Quantum Max Cut on a graph with 7 vertices and 11 edges

On 7 qubits, hᵢⱼ = (1 − SWAPᵢⱼ)/2 projects on a singlet. Bound the top eigenvalue λ of Σ hᵢⱼ over the 11 edges 1–2, 1–3, 2–3, 2–6, 3–4, 3–5, 4–5, 4–7, 5–6, 5–7, 6–7.

Bounds are rounded outwards (lower ones down, upper ones up). Percentages come from the printed bounds, and the share of λ that the matching achieves is rounded down.

Any state's score bounds λ from below. A maximum cut, {1,3,6,7} | {2,4,5}, misses 1–3, 4–5, 6–7, and scores 8/2 as a product state. Singlets on the matching 2–6, 3–5, 4–7 leave 1/4 on the other edges, and score 3 + 8/4 = 5.

From above, a star of d edges has Σh ≤ (d+1)/2, so the positive parts of 2⟨h⟩ − 1 form a fractional matching. Its dual, yᵢ + yⱼ ≥ 1 with y = 1/2 on every vertex, gives λ ≤ (11 + 3.5)/2 = 7.25.

Squares of Hermitian operators are nonnegative, and expand by h² = h and {hᵢⱼ, hᵢₖ} = (hᵢⱼ + hᵢₖ − hⱼₖ)/2.
  (4 − 2h₁₂ − h₂₃ − 3h₂₆)² = 16 − 8h₁₂ − 4.5h₂₃ − 10.5h₂₆ − h₁₃ − 3h₁₆ − 1.5h₃₆, weight 5
  (5 − 2(h₁₃ + h₃₄) − h₂₃ − 3h₃₅)² = 25 − 10(h₁₃ + h₃₄) − 5.5h₂₃ − 13.5h₃₅ − (h₁₂ + h₂₄) − 2h₁₄ − 3(h₁₅ + h₄₅) − 1.5h₂₅, weight 4
  (4 − 2h₃₄ − h₄₅ − 3h₄₇)² = 16 − 8h₃₄ − 4.5h₄₅ − 10.5h₄₇ − h₃₅ − 3h₃₇ − 1.5h₅₇, weight 11
  (2 − (h₃₅ + h₅₆ + h₅₇))² = 4 − 2(h₃₅ + h₅₆ + h₅₇) − 0.5(h₃₆ + h₃₇ + h₆₇), weight 30
  (6 − 4h₂₆ − 3h₅₆ − 2h₆₇)² = 36 − 22h₂₆ − 18h₅₆ − 13h₆₇ − 6h₂₅ − 4h₂₇ − 3h₅₇, weight 12
  (5 − 3(h₄₇ + h₅₇) − 2h₆₇)² = 25 − 13.5(h₄₇ + h₅₇) − 10h₆₇ − 4.5h₄₅ − 3(h₄₆ + h₅₆), weight 15
  (3 − 2(h₁₂ + h₁₃ + h₂₃))² = 9 − 6(h₁₂ + h₁₃ + h₂₃), weight 46
  (3 − 2(h₃₄ + h₃₅ + h₄₅))² = 9 − 6(h₃₄ + h₃₅ + h₄₅), weight 32
The weighted sum is ≥ 0, with constant 5×16 + 4×25 + 11×16 + 30×4 + 12×36 + 15×25 + 46×9 + 32×9 = 1985. Dropping non-edges, each coefficient of −h should reach 320:
  1–2: 5×8 + 4×1 + 46×6 = 320
  1–3: 5×1 + 4×10 + 46×6 = 321
  2–3: 5×4.5 + 4×5.5 + 46×6 = 320.5
  2–6: 5×10.5 + 12×22 = 316.5, short by 3.5
  3–4: 4×10 + 11×8 + 32×6 = 320
  3–5: 4×13.5 + 11×1 + 30×2 + 32×6 = 317, short by 3
  4–5: 4×3 + 11×4.5 + 15×4.5 + 32×6 = 321
  4–7: 11×10.5 + 15×13.5 = 318, short by 2
  5–6: 30×2 + 12×18 + 15×3 = 321
  5–7: 11×1.5 + 30×2 + 12×3 + 15×13.5 = 315, short by 5
  6–7: 30×0.5 + 12×13 + 15×10 = 321
Since h ≤ 1, λ ≤ (1985 + 13.5)/320 < 6.2454.

Diagonalization certifies 5.74787 ≤ λ ≤ 5.74788. Measured from the lower end, the stars are 26% off and these squares 8.7%. At level k of a hierarchy, a semidefinite program finds the best sum of squares of degree-k polynomials in Paulis or swaps:
  Pauli level 1 (21 moments): λ ≤ 7.4855, 30% off
  swap level 1 (126 moments): λ ≤ 5.8881, 2.4% off
  Pauli level 2 (126 moments): λ ≤ 5.8162, 1.2% off
  swap level 2 (231 moments, 1 s): λ ≤ 5.74788, <0.001% off

Uncertified ⟨h⟩ at swap level 1 (in brackets, the top eigenstate): 0.53 (0.46) on 1–2, 0.47 (0.38) on 1–3, 0.44 (0.52) on 2–3, 0.77 (0.78) on 2–6, 0.51 (0.46) on 3–4, 0.70 (0.78) on 3–5, 0.22 (0.14) on 4–5, 0.84 (0.89) on 4–7, 0.57 (0.52) on 5–6, 0.41 (0.44) on 5–7, 0.43 (0.36) on 6–7. The relaxation puts 7.629 on the 21 pairs within {1…7}, where a total spin ≥ 1/2 allows (7 − 1)(7 + 3)/8 = 7.5. That constraint alone gives 5.8457, closing 30% of the gap.

Total spin 7/2 scores 0. For each lower total spin S, the top eigenvalue, and its bound from swap level 1 with ⟨hS²⟩ = S(S+1)⟨h⟩ imposed:
  S = 5/2, irrep [6,1], dimension 7 − 1 = 6: 2.836; bound 2.837
  S = 3/2, irrep [5,2], dimension 21 − 7 = 14: 4.707; bound 4.789
  S = 1/2, irrep [4,3], dimension 35 − 21 = 14: 5.748; bound 5.833
Only S = 1/2 has a bound reaching λ.

By the printed squares alone, the matching achieves 5/6.2454 ≥ 80.0% of λ.